Heat-bath dynamics of a solid-on-solid interface between two walls

Each site of an infinite chain has a height from 0 to 2. A configuration's weight has a factor 1/2 for each step of size 2 and 2 for each site of height 0. At rate 1 each site is redrawn given all the others. Bound the generator's gap Δ in equilibrium.

All bounds are rounded outwards (lower ones down, upper ones up). The percentage width comes from the printed bounds, as does the percentage after “at least”, which is rounded down.

Minus the generator is H = Σhᵢ, with projectors hᵢ = 1 − (conditional average over site i). In each context, with a dot for that site, the odds of 0:1:2 are
8:4:1 in 0·0
4:2:1 in 0·1 1·0
2:2:1 in 0·2 2·0
2:1:1 in 1·1
1:1:1 in 1·2 2·1
1:2:2 in 2·2

Path coupling gives Δ ≥ κ if a one-site difference between two copies always heals faster, by κ, than it spreads. The difference heals at rate 1, and spreads at the total variation by which it shifts a neighbour's law. When the site beyond is 0, 1, 2, that is:
difference | either side | worst total
0/1 | 6/91, 3/28, 2/15 | 4/15
0/2 | 14/65, 5/21, 1/5 | 10/21
1/2 | 6/35, 1/6, 2/15 | 12/35
So κ = 1 − 10/21 = 11/21.

On 2 free sites (in parentheses) between fixed ones, the slowest blocks of H are
1(00,01,02,10,11,12,20,21,22)1: [[72,−24,−12,−24,0,0,−12,0,0], [−48,102,−12,0,−21,0,0,−21,0], [−48,−24,128,0,0,−28,0,0,−28], [−48,0,0,102,−21,−21,−12,0,0], [0,−42,0,−42,126,−21,0,−21,0], [0,0,−28,−42,−21,119,0,0,−28], [−48,0,0,−24,0,0,128,−28,−28], [0,−42,0,0,−21,0,−28,119,−28], [0,0,−28,0,0,−28,−28,−28,112]]/84, characteristic polynomial x(x − 2)⁴(84x² − 155x + 70)(84x² − 181x + 96), eigenvalues 0, 0.789, 0.944, 1.06, 1.21, …

A short certificate, checked exactly, is M = {h₁,h₂} + ΣᵢΣ_P aᵢ(P) Pᵢ ≥ 0, where h = ΣP, with one projector P for each context:
context | a₁, a₂ | 1 − Σa
0·0, 1·1, 1·2, 2·2 | 0.2, 0.19 | 0.61
0·1, 0·2 | 0.15, 0.24 | 0.61
1·0, 2·0 | 0.25, 0.14 | 0.61
2·1 | 0.21, 0.18 | 0.61
The anticommutators have total weight 1 at distance 1, as in H², and farther terms commute and have products ≥ 0. So the translates of M add up to at most H² − 0.61H, and Δ ≥ 0.61.

The transfer matrix on 0, 1, 2 is [[4,2,1], [4,2,2], [2,2,2]]/2. From 2x³ − 8x² + 3x + 1 = 0 its top eigenvalue is 3.536, with left vector (1, 0.5591, 0.4176) and right (1, 1.118, 0.8353). Unrounded, these give P(00) = 0.287, P(01) = 0.160, P(02) = 0.0598, P(10) = 0.160, P(11) = 0.0896, P(12) = 0.0669, P(20) = 0.0598, P(21) = 0.0669, P(22) = 0.0500.

Upper bounds. A test function Σₓe^(ikx)uₓ gives Δ ≤ f/S, its Dirichlet form over its variance, per site. Below, [w] is 1 where the string w occurs and 0 elsewhere. For u = height at k = 0, f sums probability × rate × |change|² over one direction of each move that contributes: 0(1→0)0 0.0810 × 8/13 × 1; 0(1→0)1 0.0453 × 4/7 × 1; 0(1→0)2 0.0338 × 2/5 × 1; 0(2→0)0 0.0203 × 8/13 × 4; 0(2→0)1 0.0227 × 4/7 × 4; 0(2→0)2 0.0169 × 2/5 × 4; 0(2→1)0 0.0203 × 4/13 × 1; 0(2→1)1 0.0227 × 2/7 × 1; 0(2→1)2 0.0169 × 2/5 × 1; 1(1→0)0 0.0453 × 4/7 × 1; 1(1→0)1 0.0253 × 1/2 × 1; 1(1→0)2 0.0189 × 1/3 × 1; 1(2→0)0 0.0227 × 4/7 × 4; 1(2→0)1 0.0253 × 1/2 × 4; 1(2→0)2 0.0189 × 1/3 × 4; 1(2→1)0 0.0227 × 2/7 × 1; 1(2→1)1 0.0253 × 1/4 × 1; 1(2→1)2 0.0189 × 1/3 × 1; 2(1→0)0 0.0338 × 2/5 × 1; 2(1→0)1 0.0189 × 1/3 × 1; 2(1→0)2 0.0141 × 1/5 × 1; 2(2→0)0 0.0169 × 2/5 × 4; 2(2→0)1 0.0189 × 1/3 × 4; 2(2→0)2 0.0141 × 1/5 × 4; 2(2→1)0 0.0169 × 2/5 × 1; 2(2→1)1 0.0189 × 1/3 × 1; 2(2→1)2 0.0141 × 2/5 × 1. S is the Fourier sum of the covariances at all distances, and both come from unrounded values. The best few distinct bounds from each length of string, with k the best multiple of π/2 or π/3 for each u:
u | mean | covariance at distance 0, 1, … | k | S | f | Δ ≤
height | 0.670 | 0.575, 0.108, 0.0207 | 0 | 0.842 | 0.534 | 0.635
[0] | 0.507 | 0.250, 0.0299, 0.00676 | 0 | 0.3263 | 0.2368 | 0.726
[1] | 0.317 | 0.216, −0.0107, 0.00104 | π | 0.2399 | 0.2142 | 0.893
[2] | 0.177 | 0.145, 0.0187, 0.00411 | 0 | 0.1931 | 0.1373 | 0.712
[00] | 0.287 | 0.204, 0.0800, 0.00957 | 0 | 0.3888 | 0.3677 | 0.946
[22] | 0.0500 | 0.0475, 0.0116, 0.00150 | 0 | 0.0746 | 0.0862 | 1.16
[000] | 0.162 | 0.136, 0.0654, 0.0256 | 0 | 0.326 | 0.381 | 1.17
[010] | 0.0810 | 0.0745, −0.00657, 0.00640 | π | 0.099169 | 0.14676 | 1.48
Optimizing u on 2, 3, 4, 5 sites (6, 18, 54, 162 parameters, 0.1 s) gives Δ ≤ 0.63149, 0.63101, 0.63098, 0.63098 at k = 0.

Lower bounds. Let εₘ be the least nonzero level of m consecutive terms with the worst fixed boundary. Terms more than 1 apart commute, so their products are ≥ 0, and ‖h‖ ≤ 1. Squaring the block and adding its translates, as Knabe did, then gives Δ ≥ (mεₘ − 1)/(m − 1). Gosset and Mozgunov's weights j(m + 1 − j) on the terms give (25/18)(ε₃ − 3/10) at m = 3. More flexibly, a semidefinite program makes Σᵢⱼhᵢhⱼ/(m − |i − j|) − γΣhᵢ/m + Y⊗1 − 1⊗Y ≥ 0 on the block, where Y acts on the excited states of m − 1 terms, within each class of strings that they connect. Over all translates Y cancels and only distant products are missing, so H² ≥ γH and Δ ≥ γ.
m | largest matrix | εₘ ≥ | that boundary | Knabe | Gosset–Mozgunov | unknowns in Y | γ | seconds
2 | 9 | 0.7888 | 1…1 | 0.5776 | 0.5776 | 27 | 0.616 | 0.04
3 | 27 | 0.7193 | 2…2 | 0.578 | 0.582 | 324 | 0.63020 | 0.2
4 | 81 | 0.6861 | 2…2 | 0.581 | 0.578 | 3159 | 0.63087 | 8
5 | 243 | 0.6691 | 2…2 | 0.586 | 0.575 | – | not run | 0.3

What mattered at m = 3. Each version of that inequality is limited by a worst block state (uncertified), whose products at distance 0, 1, … add up to about the best γ, in units of its energy. With Y = 0 it has 25, 50, 25% of its energy on successive terms, whereas Y forces equal shares.
version | % of its energy in the leading contexts | products by distance | γ
Y = 0 | 2·2: 16, 1·2: 15, 2·1: 15, 0·2: 15, the rest: 39 | 1.000, −0.421, 0.0004 | 0.579
no products beyond distance 1 | 0·0: 15, 0·1: 14, 1·0: 14, 1·1: 14, the rest: 43 | 1.000, −0.378 | 0.6215
full | 0·0: 17, 0·1: 15, 1·0: 15, 1·1: 14, the rest: 39 | 1.000, −0.371, 0.001 | 0.63020

So 0.63087 ≤ Δ ≤ 0.63098, a width of 0.017% of the upper bound. The level ε₅ exceeds Δ by at least 6.0%.